Stability against breakup of p p μ⁺ π⁻ π⁻

Five point charges move in continuous three-dimensional space, with H = Σ pᵢ²/2mᵢ + Σᵢ<ⱼ qᵢqⱼ/rᵢⱼ and ħ = 1. Particles 1 to 5 are p, p, π⁻, π⁻, μ⁺, with charges +1, +1, −1, −1, +1 and masses 8.88, 8.88, 1.321, 1.321, 1 in muon masses, so that energies are in muonic hartree. Only Coulomb forces act, and nothing decays. E is the bottom of the spectrum, at zero total momentum, with identical particles symmetric in space. Labels such as 13 name groups of particles. Is there a bound state, and by how much?

All bounds are rounded outwards (lower ones down, upper ones up). Percentages come from the printed numbers and, except the first trial function's, are rounded down.

By the HVZ theorem the continuum starts at the lowest breakup into two fragments. A trial energy proves binding only against lower bounds on those. A fragment with no attraction counts as 0, and a pair with attraction −g/r and ν = 1/mᵢ + 1/mⱼ has −g²/(2ν). Triples are bounded below by a verified local energy (Barta) or by their pairs, and quadruples by a splitting into triples or by H₂'s clamped-nuclei curve. Upper bounds come from Gaussians or from their own breakups. Rounded outwards:
13 (p π⁻), 14, 23, 24: g = 1, ν = 1/8.88 + 1/1.321, energy [−0.574968, −0.574967]
35 (π⁻ μ⁺), 45: g = 1, ν = 1/1.321 + 1, energy [−0.284576, −0.284575]
123 (p p π⁻), 124: [−0.629270, −0.627372], at least 9.1% below its pair 13
134 (p π⁻ π⁻), 234: [−0.606290, −0.603056], at least 4.8% below its pair 13
135 (p π⁻ μ⁺), 145, 235, 245: [−0.575735, −0.574967], not shown to be below its pair 13
345 (π⁻ π⁻ μ⁺): [−0.301000, −0.299122], at least 5.1% below its pair 35
1234 (p p π⁻ π⁻): [−1.310825, −1.225613]
1235 (p p π⁻ μ⁺), 1245: [−0.736543, −0.627372]
1345 (p π⁻ π⁻ μ⁺), 2345: [−1.017373, −0.894993]

The breakups, up to symmetry, are:
fragments | their charges | energy
1234 + 5 | 0, +1 | [−1.310825, −1.225613]
135 + 24 | +1, 0 | [−1.150703, −1.149934]
123 + 45 | +1, 0 | [−0.913846, −0.911947]
1345 + 2 | 0, +1 | [−1.017373, −0.894993]
1235 + 4 | +2, −1 | [−0.736543, −0.627372]
134 + 25 | −1, +2 | [−0.606290, −0.603056]
345 + 12 | −1, +2 | [−0.301000, −0.299122]
125 + 34 | +3, −2 | 0
The lowest is 1234 + 5.

A first trial function is exp(−Σ aᵢⱼrᵢⱼ²), with a₁₃ = a₁₄ = a₂₃ = a₂₄ = 0.16, a₃₅ = a₄₅ = 6.2×10⁻⁴ and the rest zero. Its kinetic energy is (3/2)Σaν ≈ (3/2)(4 × 0.16 × 0.8696 + 2 × 6.2×10⁻⁴ × 1.757) ≈ 0.838. Each ⟨1/r⟩ is √(8/(πΩ)), where Ω is the pair's resistance in a network of conductances aᵢⱼ: Ω₁₂ = 6.250, Ω₁₃ = Ω₁₄ = Ω₂₃ = Ω₂₄ = 4.684, Ω₁₅ = Ω₂₅ = 809.6, Ω₃₄ = 6.238, Ω₃₅ = Ω₄₅ = 808.0. The potential energy is 0.6383 − 4 × 0.7373 + 2 × 0.05608 + 0.6389 − 2 × 0.05614 ≈ −1.672. The total, about −0.834, is 36% short of −1.310825.

Sums of such Gaussians, symmetrized and with every aᵢⱼ locally optimized as a random search adds terms, under a growing cap on their widths, give in ball arithmetic the upper bounds U. Margins are relative, and rounded down.
Gaussians | U | margin below −1.310825 | below −1.225613 (no proof) | seconds
1 | −1.0689 | −18.5% | −12.8% | 0.08
4 | −1.1945 | −8.88% | −2.54% | 0.4
12 | −1.2214 | −6.83% | −0.344% | 1.2
35 | −1.224976 | −6.55% | −0.0520% | 2.8
100 | −1.225553 | −6.51% | −0.00490% | 7.5
300 | −1.225592 | −6.51% | −0.00172% | 38

The best U stays 2.1×10⁻⁵ above the fragments' upper bound, with ⟨r₃₅⟩ = 190 in the last trial state. So no binding is found, though these bounds don't exclude it. A separate splitting of H into triples gives E ≥ −1.7754, so the binding energy is at most 0.550.